Is there a bond in the 12oπ state of BH⁵⁺?

An electron in ℝ³ has H = −½Δ − 5/r_A − 1/r_B in atomic units, with A and B fixed R apart. In ξ = (r_A+r_B)/R and η = (r_B−r_A)/R, the level that becomes 12o in the united atom, 12oπ, has axial angular momentum m = 1, no node in ξ and 10 nodes in η. With its energy E(R), does W = E + 5/R have a well, or dip under its limit at infinite R?

Bounds are rounded outwards (lower ones down, upper ones up), with the well's depth rounded down and distances after "good to" up. The percentage comes from the printed numbers.

The levels 2pπ, 3dπ, … differ only in η nodes and never cross. At large R the first 10 go to A's n = 2 to 10 and B's n = 2, so 12oπ ends at −25/242 on A, with n = 11 and parabolic numbers n₁ = 0, n₂ = 9. There W ≈ −0.1033 + 4/R − 297/(10R²) − 885.7/R³ (uncertified), which repels at long range through the charges 1 and 4 of the fragments.

With E = −2p²/R², 2r_Ar_B(H−E) is the sum of X = −∂(ξ²−1)∂ + 1/(ξ²−1) + p²(ξ²−1) − 6Rξ on ξ > 1 and Y = −∂(1−η²)∂ + 1/(1−η²) + p²(1−η²) − 4Rη on |η| < 1. X's lowest eigenvalue α and Y's eleventh β grow with p and cancel at the level, so 12oπ lies above a trial energy exactly when α + β > 0 there. On Laguerre and Legendre series, X and Y are diagonal plus a sum of squares. Dropping the squares beyond a cut gives exact floors under α and β, and zeroing the coefficients beyond it gives ceilings.
An uncertified scan of the curve suggests three distances, and their energies the trial value W = −0.063, where p² = 2.5R + 0.0315R²:
R = 50, p² ≈ 203.75: α ≥ −266 and β ≥ 270, so α + β ≥ 4.
R = 60, p² ≈ 263.40: α ≤ −319.0 and β ≤ 318.4, so α + β ≤ −0.6.
R = 70, p² ≈ 329.35: α ≥ −373 and β ≥ 374, so α + β ≥ 1.
So W is under −0.063 at 60 but above it at 50 and 70, and has a minimum between. Shorter cuts at N Laguerre and L Legendre terms show how many that takes:
N | L | W(50) ≥ | W(60) ≤ | W(70) ≥ | well? | time
2 | 16 | −0.1327 | −0.0457 | −0.3693 | undecided | 9 ms
2 | 18 | −0.1050 | −0.0539 | −0.2580 | undecided | 10 ms
3 | 20 | −0.0720 | −0.0601 | −0.1336 | undecided | 10 ms
3 | 23 | −0.0593 | −0.0633 | −0.0789 | undecided | 10 ms
3 | 26 | −0.0585 | −0.0636 | −0.0620 | yes | 20 ms
4 | 29 | −0.0579 | −0.0636 | −0.0616 | yes | 10 ms

Closer triples narrow it. W(60) is at least 6.4×10⁻⁵ under W(58) and 0.00025 under W(62). W(59.2) is at least 3.5×10⁻⁶ under W(59) and 5.2×10⁻⁷ under W(59.4). W(59.28) is at least 6.1×10⁻⁹ under W(59.26) and 3.3×10⁻⁸ under W(59.3). So a minimum lies within 0.02 of 59.28, where W ≤ −0.06368.

Here are more enclosures along 12oπ. The kinetic energy T, and W's slope, which the virial theorem gives as −(W+T)/R from unrounded values, are uncertified.
R | E | W + 25/242 | T | slope
36 | [−0.1575, −0.1574] | [0.0846, 0.0848] | 0.197 | −0.0050
47 | [−0.1598, −0.1597] | [0.0498, 0.0500] | 0.136 | −0.0018
60 | [−0.1470, −0.1469] | [0.0396, 0.0398] | 0.0598 | 6.5×10⁻⁵
76.9 | [−0.1255, −0.1254] | [0.0428, 0.0430] | 0.0608 | −5.1×10⁻⁶
95 | [−0.1188, −0.1187] | [0.0371, 0.0373] | 0.0957 | −0.00031
150 | [−0.1117, −0.1116] | [0.0249, 0.0251] | 0.101 | −0.00015

To cover the gaps between these points, note that the product RE falls as R grows, with slope −T. So a floor under E at R keeps W ≥ −0.066 inwards as far as (RE + 5)/(−0.066):
E(76.9) ≥ −0.1255 gives RW ≥ −4.65095, good to 70.5.
E(70.5) ≥ −0.1324 gives RW ≥ −4.3342, good to 65.7.
E(65.7) ≥ −0.1387 gives RW ≥ −4.11259, good to 62.4.
E(62.4) ≥ −0.1435 gives RW ≥ −3.9544, good to 60.
E(60) ≥ −0.147 gives RW ≥ −3.82, good to 57.9.
E(57.9) ≥ −0.15 gives RW ≥ −3.685, good to 55.9.
E(55.9) ≥ −0.1525 gives RW ≥ −3.52475, good to 53.5.
E(53.5) ≥ −0.155 gives RW ≥ −3.2925, good to 49.9.
E(49.9) ≥ −0.158 gives RW ≥ −2.8842, good to 43.7.
E(43.7) ≥ −0.161 gives RW ≥ −2.0357, good to 31.
E(31) ≥ −0.151 gives RW ≥ 0.319, good to 0.
That is 11 steps. W ≥ −0.0642 takes 24 steps (0.3 s). W ≥ −0.06377 takes 58 steps (0.7 s).

So the least W for R ≤ 76.9 is in [−0.06377, −0.06368], a gap of 2.8% of the depth 0.00324 that comes next. Leaving the well outwards costs at least 0.00324 hartree, as W(76.9) ≥ −0.06044. Its bottom is at least 0.039 above −25/242, so this well is only metastable.